Building Bazley's bound for ¹Σg⁺, ³Σu⁺ and ¹Σu⁺ in Be₄¹⁴⁺ (line with spacings R, 2R and R, R = 0.8 bohr)

Two electrons move in the continuum around fixed nuclei: Be(1), Be(2), Be(3) and Be(4) lie on a line in that order, with spacings R, 2R and R, where R = 0.8. In atomic units Ĥ = h₁ + h₂ + 1/r₁₂, with h = −∇²/2 − 4/r_Be(1) − 4/r_Be(2) − 4/r_Be(3) − 4/r_Be(4). Energies omit the nuclear repulsion, 2·16/0.8 + 16/1.6 + 2·16/2.4 + 16/3.2 ≈ 68.333. The point group is D∞h, of whose rotations about the z axis only multiples of 45° are used to sort the states. In each of the sectors ¹Σg⁺ (totally symmetric), ³Σu⁺ (transforming like z) and ¹Σu⁺, the levels are E₀ ≤ E₁ ≤ …, with each multiplet counted once. Which configurations carry the lower bound on E₀?

Bounds are rounded outwards (lower ones down, upper ones up), and M's diagonal is rounded up with a margin. Gaps and percentages come from the printed numbers.

The states of h below −7.4 are counted by the eigenvalues above 1 of its Birman–Schwinger kernel. Expanding that in 1540 Sturmians, with a bound on the rest, shows that eigenvalue number 14 is at most 0.995, so there are only 13: 4×σg + 3×σu + 2×πu + πg. Gaussian orbitals |i⟩ approximate those, and σu + πu + 2×σg + πg more, marked °, allow for correlation. Bounds on their residuals prove h ≥ Σ eᵢ|i⟩⟨i| − 7.4(1 − P), where P projects on all 20. These are the main ones used below, with their radius about the centre of charge, their mean inverse distance from each kind of centre (which shows where they sit) and their e:

orbital | √⟨r²⟩ | ⟨1/r_Be(1)⟩ | ⟨1/r_Be(2)⟩ | e
1σg | 1.15 | 1.24 | 1.91 | −17.799
1σu | 1.17 | 1.27 | 1.90 | −17.736
2σg | 1.42 | 1.82 | 1.34 | −14.839
2σu | 1.43 | 1.83 | 1.43 | −14.695
3σg | 0.94 | 0.72 | 1.24 | −9.894
1πu | 1.2 | 0.72 | 0.98 | −9.805
1πg | 1.4 | 0.80 | 0.96 | −9.387
4σg | 1.5 | 0.76 | 0.85 | −7.976
3σu | 1.6 | 0.72 | 0.84 | −7.869
4σu° | 1.3 | 1.32 | 1.34 | −6.825
3πu° | 1.5 | 0.73 | 1.10 | −5.529

Without repulsion a configuration has its bare energy, the sum of its e. A state with an electron outside P is only known to lie above −17.799 − 7.4 = −25.199, a ceiling on every bound from these orbitals. Bazley's projection restores part of the repulsion: by Cauchy–Schwarz, 1/r₁₂ is at least the operator that is (Q r₁₂ Q)⁻¹ on a set Q of configurations and 0 elsewhere, so that replacement lowers every level. A bound is set either by an eigenvalue of the matrix inside Q or by something left outside. Q starts from the lowest configuration. Each later step adds the lowest one outside if that holds the bound down, and otherwise the one that gains most at that step. The first few give a certificate: with their bare energies D on a diagonal and a rounded matrix M ≥ Q r₁₂ Q, completing squares in D + M⁻¹ − x leaves as many negative ones as there are eigenvalues below x. That is done with the exact M⁻¹ and shown rounded, without terms under 0.0005, and rounding M and x can leave it a little below the table's row for the same configurations. The conclusions use each table's last row, and not these short certificates.

¹Σg⁺ has 6·7/2 (σg⊗σg) + 4·5/2 (σu⊗σu) + 3·4/2 (πu⊗πu) + 2·3/2 (πg⊗πg) = 40 configurations. From above, 256 correlated Gaussians give −35.0163, which leaves 0.5817 to recover from bare (1σg)².

added to Q | its bare energy | bound set by | E₀ ≥ | recovered
(1σg)² | −17.799 − 17.799 = −35.598 | (1σu)² | −35.472 | 21.7%
(1σu)² | −17.736 − 17.736 = −35.472 | Q's matrix | −35.073 | 90.3%
1σg 2σg | −17.799 − 14.839 = −32.638 | Q's matrix | −35.055 | 93.3%
1σu 2σu | −17.736 − 14.695 = −32.431 | Q's matrix | −35.052 | 93.9%
1σu 4σu° | −17.736 − 6.825 = −24.561 | Q's matrix | −35.051 | 94.0%
(2σg)² | −14.839 − 14.839 = −29.678 | Q's matrix | −35.050 | 94.2%
1σg 4σg | −17.799 − 7.976 = −25.775 | Q's matrix | −35.050 | 94.2%
all 40 |  | Q's matrix | −35.049 | 94.4%

For the first three, with x = −35.056:

rows of M | rows of M⁻¹, to four decimals | diagonal of D + M⁻¹ − x
1.380  −0.757  −0.288 | 1.0471  0.5450  0.1125 | 0.5051
−0.757  1.403  0.249 | 0.5450  1.0184  −0.0656 | 0.6024
−0.288  0.249  1.474 | 0.1125  −0.0656  0.7115 | 3.1295

The quadratic form is about 3.129(v₃ + 0.036v₁ − 0.021v₂)² + 0.601(v₂ + 0.911v₁)² + 0.0026v₁². Outside Q nothing is below 1σu 2σu at −32.431, so E₀ ≥ −35.056, against the table's −35.055. Ignoring everything outside Q, (1σg)² alone, with its own ⟨r₁₂⟩, would give the false −35.598 + 1/1.379 ≈ −34.873. Using only M's diagonal would give −34.873, which is 0.1433 above the upper bound.

³Σu⁺ has 6·4 (σg⊗σu) + 3·2 (πu⊗πg) = 30 configurations. From above, 256 correlated Gaussians give −35.0139, which leaves 0.5211 to recover from bare 1σg 1σu.

added to Q | its bare energy | bound set by | E₀ ≥ | recovered
1σg 1σu | −17.799 − 17.736 = −35.535 | Q's matrix | −35.070 | 89.2%
1σu 2σg | −17.736 − 14.839 = −32.575 | Q's matrix | −35.055 | 92.1%
1σg 2σu | −17.799 − 14.695 = −32.494 | Q's matrix | −35.049 | 93.3%
1σg 4σu° | −17.799 − 6.825 = −24.624 | Q's matrix | −35.049 | 93.3%
2σg 2σu | −14.839 − 14.695 = −29.534 | Q's matrix | −35.048 | 93.5%
1σu 3σg | −17.736 − 9.894 = −27.630 | Q's matrix | −35.047 | 93.6%
1σu 4σg | −17.736 − 7.976 = −25.712 | Q's matrix | −35.047 | 93.6%
all 30 |  | Q's matrix | −35.046 | 93.8%

For the first three, with x = −35.05:

rows of M | rows of M⁻¹, to four decimals | diagonal of D + M⁻¹ − x
2.149  −0.375  0.334 | 0.4894  0.0824  −0.0625 | 0.0044
−0.375  1.669  −0.737 | 0.0824  0.7609  0.3244 | 3.2359
0.334  −0.737  1.644 | −0.0625  0.3244  0.7664 | 3.3224

The quadratic form is about 3.322(v₃ − 0.019v₁ + 0.098v₂)² + 3.204(v₂ + 0.028v₁)² + 0.0008v₁². Outside Q nothing is below 2σg 2σu at −29.534, so E₀ ≥ −35.05, against the table's −35.049.

¹Σu⁺ has 6·4 (σg⊗σu) + 3·2 (πu⊗πg) = 30 configurations. From above, 256 correlated Gaussians give −33.5248, which leaves 2.0102 to recover from bare 1σg 1σu.

added to Q | its bare energy | bound set by | E₀ ≥ | recovered
1σg 1σu | −17.799 − 17.736 = −35.535 | Q's matrix | −33.956 | 78.5%
2σg 2σu | −14.839 − 14.695 = −29.534 | Q's matrix | −33.872 | 82.7%
1σu 3σg | −17.736 − 9.894 = −27.630 | Q's matrix | −33.851 | 83.8%
1σg 3σu | −17.799 − 7.869 = −25.668 | Q's matrix | −33.836 | 84.5%
1σg 2σu | −17.799 − 14.695 = −32.494 | Q's matrix | −33.826 | 85.0%
1πu 1πg | −9.805 − 9.387 = −19.192 | Q's matrix | −33.817 | 85.5%
1πg 3πu° | −9.387 − 5.529 = −14.916 | Q's matrix | −33.812 | 85.7%
all 30 |  | Q's matrix | −33.755 | 88.5%

For the first three, with x = −33.855:

rows of M | rows of M⁻¹, to four decimals | diagonal of D + M⁻¹ − x
0.634  −0.176  −0.124 | 1.7087  0.3841  0.1269 | 0.0287
−0.176  0.749  0.103 | 0.3841  1.4355  −0.0738 | 5.7565
−0.124  0.103  1.358 | 0.1269  −0.0738  0.7536 | 6.9786

The quadratic form is about 6.979(v₃ + 0.018v₁ − 0.011v₂)² + 5.756(v₂ + 0.067v₁)² + 0.0006v₁². Outside Q nothing is below 1σu 2σg at −32.575, so E₀ ≥ −33.855, against the table's −33.851.

Taking out of the full Q every configuration with an orbital of one symmetry lowers the bounds by:

orbitals | ¹Σg⁺ | ³Σu⁺ | ¹Σu⁺
σg | 0.549 (to bare (1σg)²) | 0.489 (to bare 1σg 1σu) | 1.780 (to bare 1σg 1σu)
σu | 0.423 (to bare (1σu)²) | 0.489 (to bare 1σg 1σu) | 1.780 (to bare 1σg 1σu)
πu | under 0.001 | under 0.001 | 0.036
πg | under 0.001 | under 0.001 | 0.036

The full bounds took 12 s. In the vector that attains each (uncertified), the slack comes from the projected repulsion and from replacing h by e. Those two parts reach from the unrounded bound up to that vector's own true energy, and so need not add up to the gap to the Gaussians' upper bound. That gap is also given relative to the ionization energy (the ion's ground energy, from a separate trial function, less this level's upper bound: −17.785 + 35.016 = 17.231 for ¹Σg⁺, −17.785 + 35.013 = 17.228 for ³Σu⁺, −17.785 + 33.524 = 15.739 for ¹Σu⁺).

sector | leading weights | true − projected repulsion | ⟨h₁ + h₂⟩ − bare | gap
¹Σg⁺ | (1σg)² 0.547, (1σu)² 0.450, 1σg 2σg 0.0011 | 0.4899 − 0.4882 = 0.0017 | 0.0309 | 0.0327 (0.19%)
³Σu⁺ | 1σg 1σu 0.998, 1σu 2σg 0.00089, 1σg 2σu 0.00057 | 0.4861 − 0.4851 = 0.0010 | 0.0309 | 0.0321 (0.19%)
¹Σu⁺ | 1σg 1σu 0.987, 2σg 2σu 0.0052, 1σg 2σu 0.0046 | 1.9533 − 1.7180 = 0.2353 | 0.0323 | 0.2302 (1.5%)